Quantum Max Cut on a tree with 11 vertices

On 11 qubits, hᵢⱼ = (1 − SWAPᵢⱼ)/2 projects on a singlet. Bound the top eigenvalue λ of Σ hᵢⱼ over the 10 edges 1–2, 2–3, 3–4, 3–9, 4–5, 5–6, 5–7, 5–8, 9–10, 10–11.

Bounds are rounded outwards (lower ones down, upper ones up). Percentages come from the printed bounds, and the share of λ that the matching achieves is rounded down.

Any state's score bounds λ from below. A maximum cut, {1,3,5,10} | {2,4,6,7,8,9,11}, takes every edge, and scores 10/2 as a product state. Singlets on the matching 1–2, 3–9, 5–8, 10–11 leave 1/4 on the other edges, and score 4 + 6/4 = 5.5.

From above, a star of d edges has Σh ≤ (d+1)/2, so the positive parts of 2⟨h⟩ − 1 form a fractional matching. Its dual, yᵢ + yⱼ ≥ 1 with y = 1 on {1,3,5,10} (0 elsewhere), gives λ ≤ (10 + 4)/2 = 7.

Squares of Hermitian operators are nonnegative, and expand by h² = h and {hᵢⱼ, hᵢₖ} = (hᵢⱼ + hᵢₖ − hⱼₖ)/2.
  (5 − 4h₁,₂ − 2h₂,₃)² = 25 − 20h₁,₂ − 12h₂,₃ − 4h₁,₃, weight 3
  (5 − h₂,₃ − 3(h₃,₄ + h₃,₉))² = 25 − 6h₂,₃ − 15(h₃,₄ + h₃,₉) − 1.5(h₂,₄ + h₂,₉) − 4.5h₄,₉, weight 4
  (5 − 2(h₄,₅ + h₅,₆ + h₅,₇ + h₅,₈))² = 25 − 10(h₄,₅ + h₅,₆ + h₅,₇ + h₅,₈) − 2(h₄,₆ + h₄,₇ + h₄,₈ + h₆,₇ + h₆,₈ + h₇,₈), weight 6
  (3 − 2(h₉,₁₀ + h₁₀,₁₁))² = 9 − 6(h₉,₁₀ + h₁₀,₁₁) − 2h₉,₁₁, weight 10
The weighted sum is ≥ 0, with constant 3×25 + 4×25 + 6×25 + 10×9 = 415. Dropping non-edges, each coefficient of −h should reach 60:
  1–2: 3×20 = 60
  2–3: 3×12 + 4×6 = 60
  3–4: 4×15 = 60
  3–9: 4×15 = 60
  4–5: 6×10 = 60
  5–6, 5–7, 5–8: 6×10 = 60
  9–10: 10×6 = 60
  10–11: 10×6 = 60
So λ ≤ 415/60 < 6.9167.

Diagonalization certifies 6.7098 ≤ λ ≤ 6.7099. Measured from the lower end, the stars are 4.3% off and these squares 3.1%. At level k of a hierarchy, a semidefinite program finds the best sum of squares of degree-k polynomials in Paulis or swaps:
  Pauli level 1 (37 moments): λ ≤ 10.0001, 49% off
  swap level 1 (479 moments, 0.1 s): λ ≤ 6.7470, 0.55% off
  Pauli level 2 (479 moments, 0.3 s): λ ≤ 6.7223, 0.19% off
  swap level 1 plus products of two edges (759 moments, 0.4 s): λ ≤ 6.7114, 0.024% off

Uncertified ⟨h⟩ at swap level 1 (in brackets, the top eigenstate), for one edge of each symmetry class: 0.93 (0.93) on 1–2, 0.50 (0.49) on 2–3, 0.70 (0.69) on 3–4, 0.69 (0.68) on 3–9, 0.58 (0.54) on 4–5, 0.63 (0.64) on 5–6, 0.63 (0.60) on 9–10, 0.84 (0.86) on 10–11.

Total spin 11/2 scores 0. For each lower total spin S, the top eigenvalue, and its bound from swap level 1 with ⟨hS²⟩ = S(S+1)⟨h⟩ imposed:
  S = 9/2, irrep [10,1], dimension 11 − 1 = 10: 2.568; bound 2.568
  S = 7/2, irrep [9,2], dimension 55 − 11 = 44: 4.651; bound 4.706
  S = 5/2, irrep [8,3], dimension 165 − 55 = 110: 6.039; bound 6.149
  S = 3/2, irrep [7,4], dimension 330 − 165 = 165: 6.710; bound 6.746
  S = 1/2, irrep [6,5], dimension 462 − 330 = 132: 6.508; bound 6.565
Only S = 3/2 has a bound reaching λ.

By the printed squares alone, the matching achieves 5.5/6.9167 ≥ 79.5% of λ.